Three charges in a plane: a lower bound from the local energy, built term by term

Particles 1, 2 and 3 move in the xy plane with masses 1, 1 and 4 and charges −1, −1 and 4, and their centre of mass is at rest. The distances of 1 and 2 from 3 are a and b, and from each other u. Throughout, ∇² stands for Σ∇ᵢ²/mᵢ and ∇f·∇g for Σ∇ᵢf·∇ᵢg/mᵢ, summed over the moving particles. E is the ground-state energy. In units with ħ = 1, in which the Coulomb energy of unit charges at unit distance is 1,
  H = −∇²/2 + V, with V = −4/a − 4/b + 1/u.
A large variational calculation gives E ≈ −44.2102 (computed), and the continuum starts at −25.6. The task is to prove a lower bound without a basis set.

The configurations are |a − b| ≤ u ≤ a + b. The cosines of the triangle's angles at 1, 2 and 3 are c₁ = (a² + u² − b²)/(2au), c₂ = (b² + u² − a²)/(2bu) and c = (a² + b² − u²)/(2ab). The lowest state is unique and has no nodes, so it is a function of a, b and u that is symmetric in a and b. With Δ = ∇²,
  |∇a|² = 5/4, |∇b|² = 5/4, |∇u|² = 2, ∇a·∇b = c/4, ∇a·∇u = c₁, ∇b·∇u = c₂, Δa = 5/(4a), Δb = 5/(4b), Δu = 2/u.

The local energy of φ = exp(−S) is
  W = Hφ/φ = V + ΔS/2 − |∇S|²/2.
For any state ψ of this form, integration by parts gives ⟨ψ|H − W|ψ⟩ = ∫|∇ψ − ψ∇φ/φ|²/2 ≥ 0, so E ≥ inf W (Barta's inequality). Here S must be finite inside the region. It may have cusps, but no kink across a surface, which would add a delta function to W. W is concave in the coefficients of S, so optimizing them is a convex problem with one constraint for each configuration, and only a few constraints are active. Adding a multiple of f to S changes W at the rate Δf/2 − ∇S·∇f. It can raise the best bound by at most its coefficient times the sum of these rates, weighted by the active constraints' Lagrange multipliers. Limits are for ε → 0⁺. Where W diverges, the constraint is that its leading coefficient is not negative, and the rates are those of that coefficient. The rates use the printed coefficients. Multipliers and optimized values are only computed. The multipliers add up to 1, apart from those where W diverges, and negligible ones are left out. “Proved” means that W ≥ the bound, with its denominators cleared, was verified rigorously for all configurations by Bernstein subdivision. Proved bounds are rounded down, and the gaps and their percentages come from the bounds and E as printed.

Start with S = α(a + b) + βu, for which
  W = (5α − 32)/(8a) + (5α − 32)/(8b) + (β + 1)/u − 5α²/4 − β² − α²c/4 − αβc₁ − αβc₂.
With β = 0 and α = 6.4, E ≥ −61.5 is proved, which leaves a gap of 17 to the computed E.
At the optimum, the active constraints are:
  (1) a = 1/ε + 0.2, b = 0.2, u = 1/ε (particle 1 far away, in line on the same side of 3): W → −3α²/2 − β² + 25α/8 − 20, multiplier 1
  (2) a = 0.2 + ε, b = ε, u = 0.2 (particle 2 at 3, in line on the same side of 3): εW → 5α/8 − 4, multiplier 26
Constraint (1) lies on a = 1/ε + b, u = 1/ε, where
  W → (5α − 32)/(8b) − 3α²/2 − β².

Each new term comes from a scan of simple ones, with constants sized from the variational wave function. Every candidate in turn is added, with all the coefficients roughly optimized, and one is picked by how much of the gap it closes, with a penalty for a long Δf. The other candidates shown are sampled afterwards, favouring those that gain, but leaving out any that beat it or nearly tie. Pairs of the candidates shown are tried too, though some may be skipped. A pair is kept only if it looks clearly better than those tried that include the term picked and have no tiny coefficient. The search also tries dropping a term that it added earlier, or changing any constant in it. These tries are reported only when they are adopted.

Round 1. About 110 candidates are tried for a term γf, including these:
  f = ab/(a + b + u), Δf = (4a⁴ − 8a³b + 5a³u + 2a²u² − 8ab³ − 2abu² + 4b⁴ + 5b³u + 2b²u² − u⁴)/(4abu(a + b + u)²).
  f = ab/(a + b), Δf = (5a⁴ − 3a³b − 3ab³ − 2abu² + 5b⁴)/(4ab(a + b)³).
  f = u², Δf = 8. It makes ε²W → −4γ² at a = 1/ε + 0.2, b = 0.2, u = 1/ε, so γ = 0.
  f = ln(1 + a + u) + ln(1 + b + u), Δf = 5/(4a(1 + a + u)) + 2/(u(1 + a + u)) − (13 + 8c₁)/(4(1 + a + u)²) + 5/(4b(1 + b + u)) + 2/(u(1 + b + u)) − (13 + 8c₂)/(4(1 + b + u)²).
  f = ln(0.5 + a) + ln(0.5 + b), Δf = 5/(4a(0.5 + a)) − 5/(4(0.5 + a)²) + 5/(4b(0.5 + b)) − 5/(4(0.5 + b)²).
The rates are left out, because not all their weighted sums are reliable.
With all the coefficients optimized again:
  f | best γ | bound
  ab/(a + b + u) | 1.6 | −55.7
  ab/(a + b) | 0.85 | −55.0
  ln(1 + a + u) + ln(1 + b + u) | no gain (meaning under about 1% of what is left to gain)
  ln(0.5 + a) + ln(0.5 + b) | 1.7 | −52.4
Keep ln(0.5 + a) + ln(0.5 + b), so that S = α(a + b) + βu + γ(ln(0.5 + a) + ln(0.5 + b)).
With γ = 1.7, β = 0.9 and α = 3.2, E ≥ −52.4 is proved, which leaves a gap of 8.2.
At the optimum, the active constraint is:
  (1) a = 0.255, b = 0.043, u = 0.232 (53° apart as seen from 3): multiplier 1

Round 2. About 110 candidates are tried for a term δf, including these:
  f = ln(0.5 + a² + u²) + ln(0.5 + b² + u²), Δf = 13/(0.5 + a² + u²) − 5a²/(0.5 + a² + u²)² − 8u²/(0.5 + a² + u²)² − 8auc₁/(0.5 + a² + u²)² + 13/(0.5 + b² + u²) − 5b²/(0.5 + b² + u²)² − 8u²/(0.5 + b² + u²)² − 8buc₂/(0.5 + b² + u²)².
  f = ln(0.05 + a) + ln(0.05 + b), Δf = 5/(4a(0.05 + a)) − 5/(4(0.05 + a)²) + 5/(4b(0.05 + b)) − 5/(4(0.05 + b)²).
  f = (a − u)/(0.1 + a + u) + (b − u)/(0.1 + b + u).
  f = u². It makes ε²W → −4δ² at a = 1/ε + 0.2, b = 0.2, u = 1/ε, so δ = 0.
  f = ln(0.3 + a + b − u), Δf = 5/(4a(0.3 + a + b − u)) + 5/(4b(0.3 + a + b − u)) − 2/(u(0.3 + a + b − u)) − (9 + c − 4c₁ − 4c₂)/(2(0.3 + a + b − u)²).
  f = b²/(0.1 + a + u) + a²/(0.1 + b + u).
With all the coefficients optimized again:
  f | rate at (1) | best δ | bound
  ln(0.5 + a² + u²) + ln(0.5 + b² + u²) | 4.8 | 0.60 | −50.3
  ln(0.05 + a) + ln(0.05 + b) | −32 | −0.026 | −51.6
  (a − u)/(0.1 + a + u) + (b − u)/(0.1 + b + u) | 14 | 0.091 | −51.4
  ln(0.3 + a + b − u) | −14 | −0.28 | −49.2
  b²/(0.1 + a + u) + a²/(0.1 + b + u) | −6.1 | −0.51 | −50.2
Keep ln(0.3 + a + b − u), so that S = α(a + b) + βu + γ(ln(0.5 + a) + ln(0.5 + b)) + δ ln(0.3 + a + b − u).
With δ = −0.3, γ = 2, β = −0.2 and α = 3.5, E ≥ −49.5 is proved, which leaves a gap of 5.3.
At the optimum, the active constraints are:
  (1) a = 0.283, b = 0.073, u = 0.21 (in line on the same side of 3): multiplier 0.65
  (2) a = 0.2015, b = 0.0275, u = 0.229 (in line on opposite sides of 3): multiplier 0.35

Round 3. About 110 candidates are tried for a term ηf, including these:
  f = ln(0.1 + a² + b²), Δf = 100(1 + 4a² + 4b² + u²)/(1 + 10a² + 10b²)².
  f = ln(0.3 + u), Δf = 2/(u(0.3 + u)) − 2/(0.3 + u)².
  f = ln(1 + a + b), Δf = 5/(4a(1 + a + b)) + 5/(4b(1 + a + b)) − (5 + c)/(2(1 + a + b)²).
  f = u²/(0.3 + u), Δf = 8/(0.3 + u) − 10u/(0.3 + u)² + 4u²/(0.3 + u)³.
With all the coefficients optimized again:
  f | rates at (1), (2) | weighted sum | best η | bound
  ln(0.1 + a² + b²) | −14, 11 | −5.3 | −0.16 | −48.7
  ln(0.3 + u) | 5.5, −20 | −3.4 | −0.44 | −48.3
  ln(1 + a + b) | −5.8, 9.6 | −0.41 | −0.36 | −49.1
  u²/(0.3 + u) | 4.5, −4.8 | 1.2 | 1.3 | −48.2
Keep u²/(0.3 + u), so that S = α(a + b) + βu + γ(ln(0.5 + a) + ln(0.5 + b)) + δ ln(0.3 + a + b − u) + ηu²/(0.3 + u).
With η = 1.3, δ = −0.25, γ = 2, β = −1 and α = 3.34, E ≥ −48.3 is proved, which leaves a gap of 4.1.
At the optimum, the active constraints are:
  (1) a = 0.257, b = 0.063, u = 0.194 (in line on the same side of 3): multiplier 0.62
  (2) a = 0.3665, b = 0.0325, u = 0.399 (in line on opposite sides of 3): multiplier 0.38
  (3) a = 1/ε + ε, b = 1/ε, u = ε (particles 1 and 2 together, both far away): εW → β + 1, multiplier 0.64

Round 4. About 110 candidates are tried for a term ζf, including these:
  f = u². It makes ε²W → −4ζ² at a = 1/ε + 0.2, b = 0.2, u = 1/ε, so ζ = 0.
  f = b²/(a + u) + a²/(b + u), Δf = 5/(a + u) − 5b²/(4a(a + u)²) − 2b²/(u(a + u)²) − b(c + 4c₂)/(a + u)² + b²(13 + 8c₁)/(2(a + u)³) + 5/(b + u) − 5a²/(4b(b + u)²) − 2a²/(u(b + u)²) − a(c + 4c₁)/(b + u)² + a²(13 + 8c₂)/(2(b + u)³).
  f = a²/(0.2 + a + b + u) + b²/(0.2 + a + b + u).
  f = ln(0.05 + a² + b² + u²), Δf = 120(3 + 40a² + 40b² + 10u²)/(1 + 20a² + 20b² + 20u²)².
  f = ln(0.2 + a) + ln(0.2 + b), Δf = 5/(4a(0.2 + a)) − 5/(4(0.2 + a)²) + 5/(4b(0.2 + b)) − 5/(4(0.2 + b)²).
With all the coefficients optimized again:
  f | rates at (1), (2), (3) | weighted sum | best ζ | bound
  b²/(a + u) + a²/(b + u) | −15, 4.1, −2 | −9.0 | −0.15 | −47.1
  a²/(0.2 + a + b + u) + b²/(0.2 + a + b + u) | −2.5, 0.39, −0.5 | −1.7 | −1.6 | −46.2
  ln(0.05 + a² + b² + u²) | 2.0, −30, 0 | −10 | −0.086 | −47.7
  ln(0.2 + a) + ln(0.2 + b) | −21.6, 30.4, 0 | −1.8 | −0.41 | −47.6
Keep a²/(0.2 + a + b + u) + b²/(0.2 + a + b + u), so that S = α(a + b) + βu + γ(ln(0.5 + a) + ln(0.5 + b)) + δ ln(0.3 + a + b − u) + ηu²/(0.3 + u) + ζ(a²/(0.2 + a + b + u) + b²/(0.2 + a + b + u)).
With ζ = −1.6, η = 1.4, δ = −0.3, γ = 1, β = −1.49 and α = 5.4, E ≥ −46.28 is proved, which leaves a gap of 2.1.
At the optimum, the active constraints are:
  (1) a = 0.315, b = 0.105, u = 0.225 (26° apart as seen from 3): multiplier 0.45
  (2) a = 0.36, b = 0.05, u = 0.41 (in line on opposite sides of 3): multiplier 0.38
  (3) a = 0.086, b = 0.031, u = 0.074 (57° apart as seen from 3): multiplier 0.11
  (4) a = 0.071, b = 0.017, u = 0.054 (in line on the same side of 3): multiplier 0.06
  (5) a = ε + ε², b = ε², u = ε (both at 3, in line on the same side of 3): ε²W → 5α/8 + 5γ/4 + 25δ/12 − 4, multiplier 0.58

Round 5. About 100 candidates are tried for a term κf, including these:
  f = (b − u)²/(0.5 + a)² + (a − u)²/(0.5 + b)².
  f = (a − b)²/(0.1 + u)², Δf = 5(a − b)/(2a(0.1 + u)²) − 5(a − b)/(2b(0.1 + u)²) + (5 − c)/(0.1 + u)² − 4(a − b)²/(u(0.1 + u)³) + 8(a − b)(c₂ − c₁)/(0.1 + u)³ + 12(a − b)²/(0.1 + u)⁴.
  f = (b − u)²/(0.05 + a)² + (a − u)²/(0.05 + b)².
  f = u/(0.1 + a + b), Δf = 2/(u(0.1 + a + b)) − 2(c₁ + c₂)/(0.1 + a + b)² − 5u/(4a(0.1 + a + b)²) − 5u/(4b(0.1 + a + b)²) + u(5 + c)/(0.1 + a + b)³.
With all the coefficients optimized again:
  f | rates at (1), (2), (3), (4), (5) | weighted sum | best κ | bound
  (b − u)²/(0.5 + a)² + (a − u)²/(0.5 + b)² | 6.89, −13.3, 13.5, 15.3, 0 | 0.45 | no gain
  (a − b)²/(0.1 + u)² | −23, 15, −9.6, −160, 0 | −15 | −0.0082 | −46.15
  (b − u)²/(0.05 + a)² + (a − u)²/(0.05 + b)² | −7.0, −180, 300, 130, 0 | −31 | −0.0019 | −46.18
  u/(0.1 + a + b) | 19, −24, 32, 86, 0 | 8.1 | 0.068 | −45.82
Keep u/(0.1 + a + b), so that S = α(a + b) + βu + γ(ln(0.5 + a) + ln(0.5 + b)) + δ ln(0.3 + a + b − u) + ηu²/(0.3 + u) + ζ(a²/(0.2 + a + b + u) + b²/(0.2 + a + b + u)) + κu/(0.1 + a + b).
With κ = 0.07, ζ = −1.5, η = 1.97, δ = −0.18, γ = 1, β = −1.71 and α = 5.13, E ≥ −45.86 is proved, which leaves a gap of 1.6.

In all, S = 5.13(a + b) − 1.71u + ln(0.5 + a) + ln(0.5 + b) − 0.18 ln(0.3 + a + b − u) + 1.97u²/(0.3 + u) − 1.5(a²/(0.2 + a + b + u) + b²/(0.2 + a + b + u)) + 0.07u/(0.1 + a + b)
gives E ≥ −45.86. The gap is 9.5% of the first one, and 8.9% of the binding energy. Optimized, all the terms give −45.82, and leaving out one that was added earlier would give:
  without ln(0.5 + a) + ln(0.5 + b): −49.8
  without ln(0.3 + a + b − u): −46.7
  without u²/(0.3 + u): −48.6
  without a²/(0.2 + a + b + u) + b²/(0.2 + a + b + u): −48.1